Boundary terms in a cluster bound for the spinless t–V model on the square bilayer at n = 1/2

Spinless fermions move on an infinite two-dimensional lattice with sites A and B in each cell. Each cell's bonds, with the far end's cell offset in brackets, are of two types:
  α: A–A(1,0), B–B(1,0), A–A(0,1), B–B(0,1)
  β (between the layers): A–B
Each site has five bonds.

  H = Σ_bonds [−t T_ij + V q_i q_j],

with T_ij = c†_i c_j + h.c. and q_i = n_i − ½. Here t = 1 and V = 6. There are n = 1/2 fermions per site, or 1 per cell, and e is the ground-state energy per site.

Take the cluster A01 B01 A10 A11 B11 A12, with sites numbered 1 to 6 in that order. Sites are named by position, so B10 is site B of cell (1,0). Which equalities between the means of equivalent operators raise its lower bound on e most, starting from equal weights?

Bounds are rounded outwards (lower ones down, upper ones up). Gaps and percentages come from the printed numbers.

Averaging a ground state over the lattice's symmetries keeps its energy and gives equivalent terms equal means. All sites are equivalent. So if a cluster operator h has the same total coefficient, for each type of term, as one cell of H, then 2e = ⟨h⟩, which is at least the lowest level λ of h over all sectors of particle number. Particle–hole symmetry makes a chemical potential unnecessary. A cluster's means refer to the lowest state of h, or to a mixture if there are several. The cluster has the bonds α 14 25 34 46, β 12 45. Equal weights give
  h = −(T_14 + T_25 + T_34 + T_46) − 0.5(T_12 + T_45) + 6(q_1 q_4 + q_2 q_5 + q_3 q_4 + q_4 q_6) + 3(q_1 q_2 + q_4 q_5),
and e ≥ −4.1169. The largest sector has 20 states. Some of the means that should agree are (uncertified)
  T_14 0.216, T_25 0.571, T_34 0.254;
  q_1 q_4 −0.230, q_2 q_5 −0.247, q_3 q_4 −0.235;
  T_12 0.135, T_45 0.058.

Upper bounds come from trial states. Uncorrelated sites, filled at random, have energy 0. A Hartree–Fock state in a doubled cell (densities that differ by up to 0.98 on equivalent sites) gives e ≤ −3.8525. Separate strips holding 13/15 of the bonds, in matrix-product states of bond dimension 50, give e ≤ −3.3562. A gap is the distance from a lower bound to −3.8525, relative to the energy 3.8525 gained over the uncorrelated sites.

If operators F and G are equivalent in the lattice, a multiple of F − G may be added to h, and the best one forces ⟨F⟩ = ⟨G⟩. Below, operators are averaged over the permutations generated by (3 6). For the five types of operator whose means disagree most, among simple ones on up to three orbitals, imposing just the most violated relation gives
  T_25 − T_14, with mean 0.355: e ≥ −4.0656;
  T_12 − T_45, with mean 0.077: e ≥ −4.1138;
  q_4 T_15 − q_2 T_15, with mean 0.033: e ≥ −4.1068;
  q_1 T_35 − q_3 T_15, with mean 0.020: e ≥ −4.1056;
  q_1 q_4 − q_2 q_5, with mean 0.017: e ≥ −4.0698.
Each step below makes such trials and keeps the best, reoptimizing all coefficients. An arrow is a translation, and ~ another symmetry.
step | F | G | their sites | ⟨F⟩, ⟨G⟩ before | both after | lower bound | its rise as a share of the starting gap
1 | T_25 | T_14 | B01 B11 ~ A01 A11 | 0.571, 0.216 | 0.309 | −4.0656 | 19%
2 | q_3 q_5 | q_2 q_4 | A10 B11 ~ B01 A11 | 0.230, 0.209 | 0.223 | −3.9996 | 25%
3 | q_4 q_5 | q_1 q_2 | A11 B11 → A01 B01 | −0.218, −0.234 | −0.228 | −3.9783 | 8.1%
4 | q_3 q_4 | q_2 q_5 | A10 A11 ~ B01 B11 | −0.226, −0.249 | −0.240 | −3.9386 | 15%
5 | T_14 | T_34 | A01 A11 ~ A10 A11 | 0.209, 0.131 | 0.159 | −3.9289 | 3.7%
6 | q_1 q_4 | q_3 q_4 | A01 A11 ~ A10 A11 | −0.231, −0.241 | −0.238 | −3.9141 | 5.6%
7 | q_1 q_5 | q_3 q_5 | A01 B11 ~ A10 B11 | 0.237, 0.234 | 0.234 | −3.9124 | 0.6%
8 | q_1 T_35 | q_3 T_15 | A01 A10 B11 ~ A10 A01 B11 | 0.0005, −0.003 | −0.001 | −3.9121 | 0.1%
9 | q_4 T_35 | q_2 T_15 | A11 A10 B11 ~ B01 A01 B11 | −0.004, −0.008 | −0.005 | −3.9107 | 0.5%
10 | T_45 | T_12 | A11 B11 → A01 B01 | 0.103, 0.080 | 0.090 | −3.9102 | 0.2%

At step 2 the largest mismatch, 0.084 between T_12 and T_45, would have gained 0.0036, against 0.0660 for the one kept. Steps 2, 7, 8 and 9 bring in operators that h did not contain. Rounded to three decimals, the final certificate adds to h
  0.854(T_25 − T_14) + 11.884(q_3 q_5 − q_2 q_4) + 12.358(q_4 q_5 − q_1 q_2) + 7.956(q_3 q_4 − q_2 q_5) + 1.066(T_14 − T_34) + 10.877(q_1 q_4 − q_3 q_4) + 4.542(q_1 q_5 − q_3 q_5) + 2.04(q_1 T_35 − q_3 T_15) + 1.657(q_4 T_35 − q_2 T_15) + 0.088(T_45 − T_12).
With 0, 1, 2, … fermions the lowest levels are about 7.50, −7.821, −7.821, −7.820, −7.821, −7.821, 7.50. The proved minimum gives e ≥ −7.8206/2 = −3.9103. A separate certificate, not shown, has less rounded coefficients, and its own minimum over all particle numbers gives −3.9102.

Optimizing the weights of H's terms imposes 6 relations and gives −3.9886. Whole families add to that:
family | more relations | lower bound | share of that gap closed
+ q_i q_j | 2 | −3.9123 | 56%
+ q_k T_ij | 6 | −3.9772 | 8.4%
+ the families on up to two orbitals together | 2 | −3.9123 | 56%
+ the families on up to three orbitals together | 8 | −3.9100 | 58%
The single families' largest mismatches at the optimized weights are q_3 q_5 0.237 against q_2 q_4 0.216; q_1 T_35 −0.002 against q_3 T_15 −0.009.
The last row took <0.1 s from a warm start, and the ten chosen relations reach 99.9% of its gain over their starting point.

The gap 0.0575 of the best bound splits among the terms of H by the difference of their uncertified means:
term | coefficient per site | mean in the bound | in the best trial state | part of the gap
T_ij on α bonds | −2 | 0.14789 | 0.08090 | 0.1340
q_i q_j on α bonds | 12 | −0.23872 | −0.24337 | −0.0558
T_ij on β bonds | −0.5 | 0.08927 | 0.08058 | 0.0043
q_i q_j on β bonds | 3 | −0.23495 | −0.24336 | −0.0252
These approximate parts add up to 0.0573.

Result: −3.9100 ≤ e ≤ −3.8525, a gap of 1.5%. The lower bound comes from adding the families on up to three orbitals together, by a separate certificate that is not shown.